He⁺ in a spherical cavity with a metal wall: local-energy bounds

In atomic units, H = −½∇² − 2/r + 2 − 0.5/(1 − r²) acts in the 3D continuum region r < 1, with ψ = 0 at r = 1. The last two terms are the potentials of the charge that the nucleus and the electron induce on the grounded wall. Bound E, the lowest level with ℓ = 0, from both sides. Levels are counted within that sector.

Bounds are rounded outwards (lower ones down, upper ones up). Gaps come from the printed numbers.

Put r = x and write the radial function as f(x). On 0 < x < 1,
  Hf = [−(x − x³)f″ − (2 − 2x²)f′ − (4 − 3x − 4x² + 4x³)f]/(2x − 2x³).
The boundary condition is f(1) = 0. If f > 0 inside, E lies between the extremes of the local energy e = Hf/f (Barta). For e to stay finite, f needs f′(0) = −2f(0) (the cusp) and f″(1) = −(3/2)f′(1).

For f = a₀ + a₁x + a₂x² + a₃x³ that means 2a₀ + a₁ = 0, a₀ + a₁ + a₂ + a₃ = 0 and 3a₁ + 10a₂ + 21a₃ = 0, so f = 11 − 22x + 15x² − 4x³ = (1 − x)(11 − 11x + 4x²). Then e = (31 − 16x − 44x² + 16x³)/(22 − 14x² + 8x³), which is least at x = 1 and greatest at x = 0, so −0.8125 ≤ E ≤ 31/22.

Degree 4 allows:
  f = (1 − x)(10 − 10x + 5x² − x³) = 10 − 20x + 15x² − 6x³ + x⁴,
  f′ = −20 + 30x − 18x² + 4x³,
  f″ = 30 − 36x + 12x²,
  (2x − 2x³)·Hf = 20x − 48x² + 19x³ + 46x⁴ − 61x⁵ + 28x⁶ − 4x⁷,
  e = (20 − 8x − 17x² + 20x³ − 4x⁴)/(20 − 10x² + 8x³ − 2x⁴).
Expand both polynomials in x^j(1 − x)^(4 − j):
j | numerator | denominator | ratio
0 | 20 | 20 | 1.000
1 | 72 | 80 | 0.900
2 | 79 | 110 | 0.718
3 | 42 | 68 | 0.618
4 | 11 | 16 | 0.688
The denominators are positive, so f has no other zero and e is a weighted mean of the ratios. Rows 3 and 0, rounded outwards, prove 0.617 ≤ E ≤ 1.000.

Degree 6 does better:
  f = (1 − x)(264 − 264x + 150x² − 52x³ + 11x⁴ − x⁵) = 264 − 528x + 414x² − 202x³ + 63x⁴ − 12x⁵ + x⁶,
  f′ = −528 + 828x − 606x² + 252x³ − 60x⁴ + 6x⁵,
  f″ = 828 − 1212x + 756x² − 240x³ + 30x⁴,
  (2x − 2x³)·Hf = 420x − 816x² + 106x³ + 846x⁴ − 1009x⁵ + 660x⁶ − 255x⁷ + 52x⁸ − 4x⁹,
  e = (420 + 24x − 266x² + 290x³ − 163x⁴ + 44x⁵ − 4x⁶)/(528 − 228x² + 196x³ − 82x⁴ + 20x⁵ − 2x⁶).
Expand both polynomials in x^j(1 − x)^(6 − j):
j | numerator | denominator | ratio
0 | 420 | 528 | 0.79545
1 | 2544 | 3168 | 0.80303
2 | 6154 | 7692 | 0.80005
3 | 7866 | 9844 | 0.79907
4 | 5651 | 7058 | 0.80065
5 | 2164 | 2700 | 0.80148
6 | 345 | 432 | 0.79861
Rows 0 and 1, rounded outwards, prove 0.79545 ≤ E ≤ 0.80304. Subdivision sharpens that to 0.79545 ≤ E ≤ 0.80037, with e least at x = 0.

The next level in the sector is Δ ≈ 13.6 higher. Polynomials fitted to flatten e about a numerical solution's energy, checked exactly, give:
degree | lower | upper | gap/Δ | seconds
5 | 0.7960 | 0.8047 | 6.4e-4 | 0.008
7 | 0.79986 | 0.80041 | 4.0e-5 | 0.01
9 | 0.800130 | 0.800148 | 1.3e-6 | 0.01
11 | 0.80013885 | 0.80013934 | 3.6e-8 | 0.02

At E ≈ 0.80014 the eigenfunction's series begins 1 − 2x + 1.57x² − 0.755x³ + 0.211x⁴ + 0.00332x⁵, and f/264 begins 1 − 2x + 1.57x² − 0.765x³ + 0.239x⁴ − 0.0455x⁵. The printed f of degree 6 has ⟨r⟩ ≈ 0.4358, against 0.4358 for the eigenfunction (both uncertified). Its bounds are 3.6e-4 Δ apart, while its mean energy agrees with E to 1e-8 Δ.

The sector's lowest level of H + gr² is concave in g, with slope ⟨r²⟩. Local-energy bounds put it above 0.822582 at g = 0.1, above 0.777651 at g = −0.1 and below 0.800140 at g = 0. The two chords give 0.22442 ≤ ⟨r²⟩ ≤ 0.22489.